Pair binding on a square in the repulsive Hubbard model, over a range of U

The four sites have one orbital each, and the four bonds are 1–2–3–4 and 1–4. The Hamiltonian is H = −t Σ hᵢⱼ + U Σ nᵢ↑nᵢ↓, where hᵢⱼ = Σσ (c†ᵢσ cⱼσ + h.c.) hops along a bond. Here t = 1, so energies are in units of t.

E(N) is the lowest energy of this finite model with N electrons, and Δ = E(4) + E(2) − 2E(3) is negative when a pair binds. What is its sign throughout 1.5 ≤ U ≤ 6?

Lower bounds are rounded down, intervals where Δ's sign is proved are rounded inwards, and those that contain a change of sign outwards. Percentages come from the printed intervals.

The one-electron levels are ±2 and 0 (twice), so three free electrons leave an open shell, with one in the two orbitals at 0. Values on a grid prove nothing in between, but each E is a minimum of functions linear in U, and so is concave. It therefore lies above the chord through any two lower bounds, between their points, and below the straight line ⟨H(U)⟩ of any one trial state, whose slope is that state's number of doubly occupied sites. The lower bounds below come from verified Cholesky factorizations (the numbers of multiplets are 16 for N = 2, 24 for N = 3 and 36 for N = 4; 0.1 s in all), and the lines from the lowest state at each point, rounded upwards.

U | E(2) ≥ | line above E(2) | E(3) ≥ | line above E(3) | E(4) ≥ | line above E(4)
1.5 | −3.7004 | −3.9363 + 0.1574U | −3.3700 | −3.886 + 0.3441U | −3.0691 | −3.8353 + 0.5109U
2 | −3.6273 | −3.8987 + 0.1358U | −3.2093 | −3.8081 + 0.2995U | −2.8285 | −3.7345 + 0.4531U
3 | −3.5090 | −3.817 + 0.1028U | −2.9486 | −3.6246 + 0.2254U | −2.4245 | −3.5019 + 0.3592U
4 | −3.4186 | −3.7362 + 0.0795U | −2.7522 | −3.4332 + 0.1703U | −2.1028 | −3.252 + 0.2874U
4.5 | −3.3812 | −3.6981 + 0.0705U | −2.6726 | −3.3416 + 0.1487U | −1.9667 | −3.1269 + 0.2579U
5 | −3.3479 | −3.6617 + 0.0628U | −2.6030 | −3.2548 + 0.1304U | −1.8443 | −3.0042 + 0.232U
6 | −3.2916 | −3.5951 + 0.0507U | −2.4878 | −3.0973 + 0.1017U | −1.6347 | −2.7698 + 0.1893U

The lines above E(3) from U = 5 and 6 meet at U ≈ 5.488, at a height of −2.5392. The rival chord, under the mean of E(2) and E(4), is at −2.5312 there and clears both ends too, so Δ > 0 on that whole interval. Between U = 4 and 4.5, the chord under E(3) minus the line −3.4941 + 0.18345U above the mean of E(2) and E(4) goes from 0.0081 to −0.004025, which gives Δ < 0 from 4 up to 4.334. Between U = 5 and 4.5, the chord under the mean of E(2) and E(4) minus the line −3.2548 + 0.1304U above E(3) goes from 0.0067 to −0.00595, which gives Δ > 0 from 5 down to 4.736. The points were chosen one at a time, each near the middle of a long stretch that was still open. Using every interval's chords and the lines from its two ends, they decide this much:

point added | proved | share of the range left open
1.5 and 6 | Δ < 0 on (1.5, 1.6); Δ > 0 on (5.77, 6) | 93%
4 | Δ < 0 on (1.5, 1.66) and (3.88, 4.15); Δ > 0 on (5.5, 6) | 79%
3 | Δ < 0 on (1.5, 1.77) and (2.65, 4.15); Δ > 0 on (5.5, 6) | 50%
5 | Δ < 0 on (1.5, 1.77) and (2.65, 4.23); Δ > 0 on (4.81, 6) | 32%
2 | Δ < 0 on (1.5, 4.23); Δ > 0 on (4.81, 6) | 13%
4.5 | Δ < 0 on (1.5, 4.54); Δ > 0 on (4.72, 6) | 4.0%

Δ changes sign somewhere in 4.54 ≤ U ≤ 4.72. Repulsion alone thus binds a pair here: at U = 2, two copies of the cluster gain at least 0.0368 (in units of t) by holding 2 and 4 electrons instead of 3 each.